Two electrons and a fixed charge of −0.5 in a trap, lowest ³Pᵉ state: a lower bound from the local energy, built term by term

Electrons 1 and 2 move around a fixed centre of charge −0.5. Their distances from it are a and b, and from each other u, and ∇ acts on the coordinates of both. A harmonic trap of frequency 2.5 pulls both towards the centre. E is the lowest level with orbital angular momentum 1 and even parity. In atomic units
  H = −∇²/2 + V, with V = 1/(2a) + 1/(2b) + 1/u + 25a²/8 + 25b²/8.
A large variational calculation gives E ≈ 14.47519 (computed). The task is to prove a lower bound without a basis set.

Use Hylleraas's coordinates s = a + b, t = a − b and u. Let p = ab, and let c = (a² + b² − u²)/(2ab) be the cosine of the angle at the centre. So V = 1/u + s/(2p) + 25s²/16 + 25t²/16, and the configurations are |t| ≤ u ≤ s. The Cartesian coordinates x₁, y₁, x₂, y₂ are measured from the centre. The lowest state with angular momentum 0 about the z axis is unique and has no nodes beyond those that its symmetry forces, so it is χ times a function of s, t and u that is even in t, where χ = x₁y₂ − y₁x₂. As ∇²χ = 0, ∇²(χf) = χΔf, where Δf = ∇²f + 2∇χ·∇f/χ. Then
  |∇s|² = 2, |∇t|² = 2, |∇u|² = 2, ∇s·∇t = 0, ∇s·∇u = s(1 − c)/u, ∇t·∇u = t(1 + c)/u, Δs = 4s/p, Δt = −4t/p, Δu = 8/u.

The local energy of φ = χ exp(−S) is
  W = Hφ/φ = V + ΔS/2 − |∇S|²/2.
For any state ψ of this form, integration by parts gives ⟨ψ|H − W|ψ⟩ = ∫|∇ψ − ψ∇φ/φ|²/2 ≥ 0, so E ≥ inf W (Barta's inequality). Here S must be finite inside the region. It may have cusps, but no kink across a surface, which would add a delta function to W. W is concave in the coefficients of S, so optimizing them is a convex problem with one constraint for each configuration, and only a few constraints are active. Adding a multiple of f to S changes W at the rate Δf/2 − ∇S·∇f. It can raise the best bound by at most its coefficient times the sum of these rates, weighted by the active constraints' Lagrange multipliers. Limits are for ε → 0⁺. Where W diverges, the constraint is that its leading coefficient is not negative, and the rates are those of that coefficient. The rates use the printed coefficients. Multipliers and optimized values are only computed. The multipliers add up to 1, apart from those where W diverges, and negligible ones are left out. “Proved” means that W ≥ the bound, with its denominators cleared, was verified rigorously for all configurations by Bernstein subdivision. Proved bounds are rounded down, and the gaps and their percentages come from the bounds and E as printed.

Start with S = αs + βu + γ(a² + b²), for which
  W = (4β + 1)/u + 10γ − β² + (4α + 1)s/(2p) + 25s²/16 + 25t²/16 − (α + γa + γb)² − (γa − γb)² − βs(1 − c)(α + γa + γb)/u − βt(1 + c)(γa − γb)/u.
With γ = 1.25, β = −0.12 and α = −0.12, E ≥ 14.357 is proved, which leaves a gap of 0.12 to the computed E.
At the optimum, the active constraints are:
  (1) s = 1.87, t = 0, u = 1.35 (92° apart as seen from the centre): multiplier 1
  (2) s = 1/ε, t = 0, u = 1/ε (both far away, in line on opposite sides of the centre): ε²W → 25/16 − γ², multiplier 0.8
Constraint (1) lies on t = 0, where
  W = −β²(s² − u²)/s² + 2(4α + 1)/s + (4β + 1)/u + 10γ + 25s²/16 − (α + βu/s + γs)².

Each new term comes from a scan of simple ones, with constants sized from the variational wave function. Every candidate in turn is added, with all the coefficients roughly optimized, and one is picked by how much of the gap it closes, with a penalty for a long Δf. The other candidates shown are sampled afterwards, favouring those that gain, but leaving out any that beat it or nearly tie. Pairs of the candidates shown are tried too, though some may be skipped. A pair is kept only if it looks clearly better than those tried that include the term picked and have no tiny coefficient. The search also tries dropping a term that it added earlier, or changing any constant in it. These tries are reported only when they are adopted.

Round 1. About 70 candidates are tried for a term δf, including these:
  f = u²/(s + u), Δf = 4(5s² − 4su − 3t²)/((s + u)(s² − t²)).
  f = ln(10 + s² + t²), Δf = 16(25 + 2s² + 2t²)/(10 + s² + t²)².
  f = ln(3 + s + u), Δf = 8/(u(3 + s + u)) + 4s/(p(3 + s + u)) − 4/(3 + s + u)² − 2s(1 − c)/(u(3 + s + u)²).
  f = t², Δf = 4 − 8t²/p.
With all the coefficients optimized again:
  f | rates at (1), (2) | weighted sum | best δ | bound
  u²/(s + u) | 0.098, 0 | 0.098 | 0.12 | 14.370
  ln(10 + s² + t²) | 0.22, 0 | 0.22 | 0.24 | 14.408
  ln(3 + s + u) | −0.086, 0 | −0.086 | −0.74 | 14.423
  t² | 2, 0 | 2 | no gain (meaning under about 1% of what is left to gain)
Keep ln(3 + s + u), so that S = αs + βu + γ(a² + b²) + δ ln(3 + s + u).
With δ = −0.74, γ = 1.25, β = −0.003 and α = −0.003, E ≥ 14.421 is proved, which leaves a gap of 0.054.
At the optimum, the active constraints are:
  (1) s = 1.97, t = 0, u = 1.36 (87° apart as seen from the centre): multiplier 1
  (2) s = 1/ε, t = 0, u = 1/ε (both far away, in line on opposite sides of the centre): ε²W → 25/16 − γ², multiplier 0.46
  (3) s = ε + ε², t = ε, u = ε (both at the centre, in line on the same side of the centre): ε²W → 4α + 4δ/3 + 1, multiplier 0.086
  (4) s = ε, t = 0, u = ε (both at the centre, in line on opposite sides of the centre): εW → 8α + 4β + 4δ + 3, multiplier 0.011

Round 2. About 70 candidates are tried for a term ηf, including these:
  f = ln(0.5 + s), Δf = 4s/(p(0.5 + s)) − 2/(0.5 + s)².
  f = t²/(5 + s²), Δf = 4/(5 + s²) − 8t²/(p(5 + s²)) − 4t²/(5 + s²)² − 8s²t²/(p(5 + s²)²) + 16s²t²/(5 + s²)³.
  f = u²/(5 + s), Δf = 20/(5 + s) − 4s(1 − c)/(5 + s)² − 4su²/(p(5 + s)²) + 4u²/(5 + s)³.
  f = ln(1 + s²), Δf = 4/(1 + s²) + 8s²/(p(1 + s²)) − 8s²/(1 + s²)².
  f = u²/(2 + s), Δf = 20/(2 + s) − 4s(1 − c)/(2 + s)² − 4su²/(p(2 + s)²) + 4u²/(2 + s)³.
  f = ln(2 + s − u), Δf = −8/(u(2 + s − u)) + 4s/(p(2 + s − u)) − 4/(2 + s − u)² + 2s(1 − c)/(u(2 + s − u)²).
With all the coefficients optimized again:
  f | rates at (1), (2), (3), (4) | weighted sum | best η | bound
  ln(0.5 + s) | −0.35, 0, 8, 16 | 0.51 | 0.0051 | 14.424
  t²/(5 + s²) | 0.23, 0, 0, 0 | 0.23 | 0.14 | 14.454
  u²/(5 + s) | 0.22, 0, 0, 0 | 0.22 | 0.016 | 14.425
  ln(1 + s²) | −0.61, 0, 0, 0 | −0.61 | −0.0030 | 14.425
  u²/(2 + s) | 0.34, 0, 0, 0 | 0.34 | 0.0099 | 14.425
  ln(2 + s − u) | −0.25, 0, 2, 2 | −0.056 | −0.079 | 14.425
Keep t²/(5 + s²), so that S = αs + βu + γ(a² + b²) + δ ln(3 + s + u) + ηt²/(5 + s²).
With η = 0.14, δ = −0.73, γ = 1.25, β = −0.0066 and α = −0.0066, E ≥ 14.453 is proved, which leaves a gap of 0.022.
At the optimum, the active constraints are:
  (1) s = 2.02, t = 0.48, u = 1.36 (81° apart as seen from the centre): multiplier 1
  (2) s = ε + ε², t = ε, u = ε (both at the centre, in line on the same side of the centre): ε²W → 4α + 4δ/3 + 1, multiplier 0.088
  (3) s = 1/ε, t = 0, u = 1/ε (both far away, in line on opposite sides of the centre): ε²W → 25/16 − γ², multiplier 0.038
  (4) s = ε, t = 0, u = ε (both at the centre, in line on opposite sides of the centre): εW → 8α + 4β + 4δ + 3, multiplier 0.0083

Round 3. About 60 candidates are tried for a term ζf, including these:
  f = t²/(2 + u)², Δf = 4/(2 + u)² − 8t²/(p(2 + u)²) − 8t²(3 + c)/(u(2 + u)³) + 12t²/(2 + u)⁴.
  f = t²/(5 + u)², Δf = 4/(5 + u)² − 8t²/(p(5 + u)²) − 8t²(3 + c)/(u(5 + u)³) + 12t²/(5 + u)⁴.
  f = ln(2 + s − u).
  f = t⁴/(0.5 + s)³, Δf = 24t²/(0.5 + s)³ − 16t⁴/(p(0.5 + s)³) − 12st⁴/(p(0.5 + s)⁴) + 24t⁴/(0.5 + s)⁵.
  f = ln(1 + u²), Δf = 20/(1 + u²) − 8u²/(1 + u²)².
One more from the sample is left out, because its weighted sum of rates is unreliable.
With all the coefficients optimized again:
  f | rates at (1), (2), (3), (4) | weighted sum | best ζ | bound
  t²/(2 + u)² | −0.017, 0, 0, 0 | −0.017 | −0.091 | 14.4556
  t²/(5 + u)² | −0.0043, 0, 0, 0 | −0.0043 | −0.39 | 14.4556
  ln(2 + s − u) | −0.25, 2, 0, 2 | −0.057 | −0.093 | 14.4587
  t⁴/(0.5 + s)³ | 0.12, 0, 0, 0 | 0.12 | 0.0091 | 14.4552
  ln(1 + u²) | −0.28, 0, 0, 0 | −0.28 | −0.015 | 14.4571
Keep ln(2 + s − u), so that S = αs + βu + γ(a² + b²) + δ ln(3 + s + u) + ηt²/(5 + s²) + ζ ln(2 + s − u).
With ζ = −0.09, η = 0.15, δ = −0.68, γ = 1.249, β = −0.05 and α = 0.0217, E ≥ 14.4584 is proved, which leaves a gap of 0.017.
At the optimum, the active constraints are:
  (1) s = 2.06, t = 0.46, u = 1.32 (76° apart as seen from the centre): multiplier 0.91
  (2) s = 1.72, t = 0.59, u = 1.72 (in line on opposite sides of the centre): multiplier 0.09
  (3) s = ε + ε², t = ε, u = ε (both at the centre, in line on the same side of the centre): ε²W → 4α + 4δ/3 + 2ζ + 1, multiplier 0.11

Round 4. About 55 candidates are tried for a term κf, including these:
  f = u²/(2 + u), Δf = 20/(2 + u) − 16u/(2 + u)² + 4u²/(2 + u)³.
  f = u²/(5 + u), Δf = 20/(5 + u) − 16u/(5 + u)² + 4u²/(5 + u)³.
  f = st²/(s² + t²), Δf = 4s(s⁴ − 16s²t² + 7t⁴)/((s² + t²)²(s² − t²)).
  f = 1/(1 + s + u), Δf = −8/(u(1 + s + u)²) − 4s/(p(1 + s + u)²) + 8/(1 + s + u)³ + 4s(1 − c)/(u(1 + s + u)³).
With all the coefficients optimized again:
  f | rates at (1), (2), (3) | weighted sum | best κ | bound
  u²/(2 + u) | 0.29, −0.90, 0 | 0.18 | 0.025 | 14.4637
  u²/(5 + u) | 0.24, −0.50, 0 | 0.17 | 0.036 | 14.4649
  st²/(s² + t²) | −0.048, −1.3, −2 | −0.38 | −0.0068 | 14.4605
  1/(1 + s + u) | 0.10, 0.093, −4 | −0.34 | −0.077 | 14.4646
Keep u²/(5 + u), so that S = αs + βu + γ(a² + b²) + δ ln(3 + s + u) + ηt²/(5 + s²) + ζ ln(2 + s − u) + κu²/(5 + u).
With κ = 0.036, ζ = −0.08, η = 0.15, δ = −0.687, γ = 1.249, β = −0.061 and α = 0.0195, E ≥ 14.4645 is proved, which leaves a gap of 0.011.

So far, S = 0.0195s − 0.061u + 1.249(a² + b²) − 0.687 ln(3 + s + u) + 0.15t²/(5 + s²) − 0.08 ln(2 + s − u) + 0.036u²/(5 + u)
gives E ≥ 14.4645. The gap is 9.0% of the first one. Optimized, all the terms give 14.4649, and leaving out one that was added earlier would give:
  without ln(3 + s + u): 14.440
  without t²/(5 + s²): 14.430
  without ln(2 + s − u): 14.4572

The search went further. Those steps are left out, as each gained little or was not proved, but they did lead to a better bound. The best one proved is E ≥ 14.4664, which leaves a gap of 0.0088, and comes from
  S = 0.041s − 0.065u + 1.2447(a² + b²) − 0.76 ln(3 + s + u) + 0.174t²/(5 + s²) − 0.06 ln(2 + s − u) + 0.06u²/(5 + u) + 0.2u/(2 + s)².